Four bosons on a ring with a sideways force

Four bosons (ħ = m = 1) move in the continuum on a ring of circumference 4, with −2 ≤ x ≤ 2, in the potential v(x) = −0.2 cos(πx/2). They have the Gaussian repulsion w(r) = 2 exp(−r²) along the chord r = (4/π)|sin(πΔx/4)|. E is the lowest level without flux. What does a flux Φ of half a quantum do?

Bounds, including those on w and one-particle levels, are rounded outwards (lower ones down, upper ones up). Tabulated gaps come from the printed numbers.

The lowest one-particle levels are:
Φ | orbital | free wavenumber | energy to first order in v | certified at least
0 | 1 | 0 | 0 + 0 | −0.017
0 | 2, 3 | ±(1/2)π | 1.234 + 0 ± 0 | 1.230, 1.247
0 | 4, 5 | ±π | 4.935 + 0 ± 0 | 4.935, 4.935
½ | 1, 2 | ±(1/4)π | 0.308 + 0 ± 0.100 | 0.204, 0.404
Dropping w gives E ≥ −4 × 0.017 = −0.068, and w ≥ w(4/π) ≥ 0.395 for each of six pairs raises that to 2.302.

A preliminary trial state gives E ≤ 5.79. Bazley's inequality w ≥ P[P(w + c)⁻¹P]⁻¹P − c holds for any projection P and shift c > 0. If P keeps the orbital products with energy under the cutoff 5.79 + 6c, all others stay at or above 5.79, and a finite matrix gives the bound. Projected singly, the pairs in the orbitals (1,1,1,1), even or odd under exchange, would trade means for harmonic means:
pair | number | ⟨w⟩ | 1/⟨1/(w + 0.7)⟩ − 0.7
(1,1) even | 6 | 1.061 | 0.891
First order is about −0.068 + 6 × 1.061 ≈ 6.298. The cutoff 9.99 keeps 38 states and gives 5.784.

Rayleigh–Ritz gives upper bounds, and gaps are relative to w's effect, 5.85.
c | cutoff | states | lower | upper | gap | time
0.7 | 9.99 | 38 | 5.7844 | 5.7862 | 0.031% | 50 ms
2 | 17.79 | 97 | 5.785722 | 5.785745 | 0.00039% | 60 ms
5 | 35.79 | 323 | 5.7857363 | 5.7857373 | 1.7×10⁻⁵% | 0.12 s
So 5.7857363 ≤ E ≤ 5.7857373. Even without w, the enclosures of the orbital energies would leave a gap of 5.9×10⁻⁷.

The same method encloses the other state.
state | bound without w | main orbitals and weight | lower | upper | minus E
lowest level at Φ = ½ | 0.816 | (1,1,2,2), 64% | 7.0097888 | 7.0097898 | [1.2240515, 1.2240535]
The flux raises the ground state by between 1.2240515 and 1.2240535.

Other repulsions give:
w | ground state at Φ = 0 | at Φ = ½ | shift
0.2 exp(−r²) | [0.56399, 0.56400] | [1.56302, 1.56303] | [0.99902, 0.99904]
0.5 exp(−r²) | [1.47937, 1.47938] | [2.60477, 2.60478] | [1.12539, 1.12541]
exp(−r²) | [2.95382, 2.95383] | [4.15303, 4.15304] | [1.19920, 1.19922]
3 exp(−r²) | [8.52644, 8.52645] | [9.75563, 9.75565] | [1.22918, 1.22921]